Cutting a 12-site piece of the triangular lattice into fragments: lower bounds in the Hubbard model

The sites, with one orbital each, lie on a triangular grid:

 1   2   3   4   5   6
       7   8       9  10
    11  12

The 18 nearest-neighbour bonds are 1–2–3–4–5–6, 7–8, 9–10, 11–12, 2–7, 3–7, 3–8, 4–8, 5–9, 6–9, 6–10, 7–11, 7–12 and 8–12. The Hamiltonian is H = −t Σ hᵢⱼ + U Σ nᵢ↑nᵢ↓, where hᵢⱼ = Σσ (c†ᵢσ cⱼσ + h.c.) hops along a bond. Here t = 1 and U = 8, so energies are in units of t.

We bound E₀, the lowest energy of this finite lattice model with 10 electrons, using interacting pieces of at most six sites.

Bounds are rounded outwards (lower ones down, upper ones up), unless marked “about”. Gaps and percentages come from the printed numbers.

From above, the best determinant found, which breaks spin symmetry with |n↑ − n↓| up to 0.97, gives −7.077 and a Lanczos vector of spin 0 over 627,264 determinants gives E₀ ≤ −9.332, with a hopping energy of −12.5. For a lower bound, put xᵢ = nᵢ − 1 and qᵢ = xᵢ²/2. Since Σxᵢ = −2, the on-site terms equal 8Σqᵢ − 8, and any multiple μ(Σxᵢ + 2) can be subtracted. If H is cut into pieces, E₀ is at least the sum of their lowest eigenvalues, each taken over all electron numbers N and spins S (Anderson's bound).

Start with the bonds. Each term is shared equally among those of the 18 pieces that contain it. Here μ = −4.2, which leaves a constant of 0.4. Like pieces share a row.

piece | how many | N, S | energy ≥
−h₁₂ + 8q₁ + (8/3)q₂ + 4.2x₁ + 1.4x₂ | 1 | 1, 1/2 | −1.136
−h₂₃ + (8/3)q₂ + 2q₃ + 1.4x₂ + 1.05x₃ | 4 | 2, 0 | −1.158
−h₂₇ + (8/3)q₂ + 1.6q₇ + 1.4x₂ + 0.84x₇ | 2 | 2, 0 | −1.226
−h₃₇ + 2q₃ + 1.6q₇ + 1.05x₃ + 0.84x₇ | 2 | 2, 0 | −1.298
−h₃₈ + 2(q₃ + q₈) + 1.05(x₃ + x₈) | 1 | 2, 0 | −1.237
−h₄₅ + (8/3)(q₄ + q₅) + 1.4(x₄ + x₅) | 4 | 2, 0 | −1.071
−h₆,₁₀ + (8/3)q₆ + 4q₁₀ + 1.4x₆ + 2.1x₁₀ | 3 | 1, 1/2 | −1.084
−h₇,₁₁ + 1.6q₇ + 4q₁₁ + 0.84x₇ + 2.1x₁₁ | 1 | 2, 0 | −1.134

So E₀ ≥ 0.4 − 1.136 − 4×1.158 − 2×1.226 − 2×1.298 − 1.237 − 4×1.071 − 3×1.084 − 1.134 = −20.323. The pieces' ground states disagree: ⟨q₆⟩ is 0.111 in {5, 6} but 0.246 in {6, 10} (the symmetry-averaged trial state has 0.176). Moving a little of a term to the piece where it contributes the higher energy raises the sum.

The next table tunes the shares, then adds a free-electron piece that spans the whole graph (its minimum is −Σ|one-electron levels|), and then lets overlapping pieces trade terms Sᵢ·Sⱼ, xᵢxⱼ and longer hops that cancel in the sum. Each entry has its own tuned μ. A piece that lies inside a larger one is dropped. A linking piece is a bond that those rings miss, with its neighbours if that makes at most six.

pieces | how many | sites in each | equal | tuned | free piece | trades | gap/hopping energy | seconds
bonds | 18 | 2 | −20.31 | −19.84 | −14.91 | −14.91 | 45% | 1.6
stars (a site and its neighbours) | 7 | 4–6 | −11.53 | −10.35 | −10.35 | −10.23 | 7.2% | 7.8
connected triples | 28 | 3 | −15.87 | −13.70 | −13.05 | −12.47 | 25% | 7.1
connected sets of four | 41 | 4 | −14.51 | −10.85 | −10.85 | −10.70 | 11% | 39
fused triangles (joined in pairs where they share a bond) with linking pieces | 7 | 4–6 | −11.67 | −10.72 | −10.72 | −10.64 | 10% | 5.1

For the stars, the three steps remove 54%, 0% and 5% of the equal shares' gap. Without the free piece, the tuned bonds do worse than simply dropping U, which gives about −17.65.

Here is a whole certificate on the stars, with the shares from the column “tuned” rounded. Here μ = −1.94, which leaves a constant of −4.12. A piece's slack is its mean in the trial state less its bound.

piece | copies | N, S | energy ≥ | slack
−h₁₂ − 0.44h₂₃ − 0.39h₂₇ − 0.16h₃₇ + 8q₁ + 5.46q₂ + 0.94q₃ + 0.62q₇ + 1.94x₁ + 1.4x₂ + 0.19x₃ + 0.1x₇ | 1 | 4, 0 | −0.761 | 0.109
−0.4h₂₃ − 0.22h₂₇ − 0.51h₃₄ − 0.27h₃₇ − 0.37h₃₈ − 0.43h₄₈ − 0.45h₇₈ + 1.56q₂ + 3.66q₃ + 1.9q₄ + 1.09q₇ + 2.9q₈ + 0.27x₂ + 0.67x₃ + 0.4x₄ + 0.31x₇ + 0.61x₈ | 1 | 5, 1/2 | −0.923 | 0.238
−0.16h₂₃ − 0.39h₂₇ − 0.51(h₃₇ + h₇₈) − 0.49h₃₈ − (h₇,₁₁ + h₁₁,₁₂) − 0.97h₇,₁₂ − 0.96h₈,₁₂ + 0.98q₂ + 2.13q₃ + 6.11q₇ + 3.22q₈ + 8q₁₁ + 7.86q₁₂ + 0.27x₂ + 0.78x₃ + 1.47x₇ + 0.91x₈ + 1.94x₁₁ + 1.9x₁₂ | 1 | 5, 1/2 | −2.070 | 0.197
−0.44h₃₄ − 0.09h₃₈ − 0.69h₄₅ − 0.5h₄₈ + 0.95q₃ + 5.25q₄ + 1.81q₅ + 1.39q₈ + 0.23x₃ + 1.29x₄ + 0.79x₅ + 0.34x₈ | 1 | 3, 1/2 | −0.757 | 0.264
−0.05(h₃₄ + h₃₈) − 0.06h₃₇ − 0.07h₄₈ − 0.04(h₇₈ + h₈,₁₂) − 0.03h₇,₁₂ + 0.32q₃ + 0.25q₄ + 0.18q₇ + 0.49q₈ + 0.14q₁₂ + 0.07x₃ + 0.05x₄ + 0.06x₇ + 0.08x₈ + 0.04x₁₂ | 1 | 4, 1 | −0.125 | 0.033
−0.31h₄₅ − 0.22(h₅₆ + h₅₉) − 0.08h₆₉ + 0.6q₄ + 2.82q₅ + 0.69(q₆ + q₉) + 0.2x₄ + 0.71x₅ + 0.17(x₆ + x₉) | 1 | 3, 1/2 | −0.326 | 0.096
−0.78(h₅₆ + h₅₉) − 0.92h₆₉ − (h₆,₁₀ + h₉,₁₀) + 3.37q₅ + 7.31(q₆ + q₉) + 8q₁₀ + 0.44x₅ + 1.77(x₆ + x₉) + 1.94x₁₀ | 1 | 3, 1/2 | −1.277 | 0.089

So E₀ ≥ −4.12 − 0.761 − 0.923 − 2.070 − 0.757 − 0.125 − 0.326 − 1.277 = −10.359. The slacks add up to 1.026, which is this certificate's gap up to rounding, and 26% of that lies in the piece on {3, 4, 5, 8}. The best entry in the table of all the cuts gives −10.23 ≤ E₀ ≤ −9.332.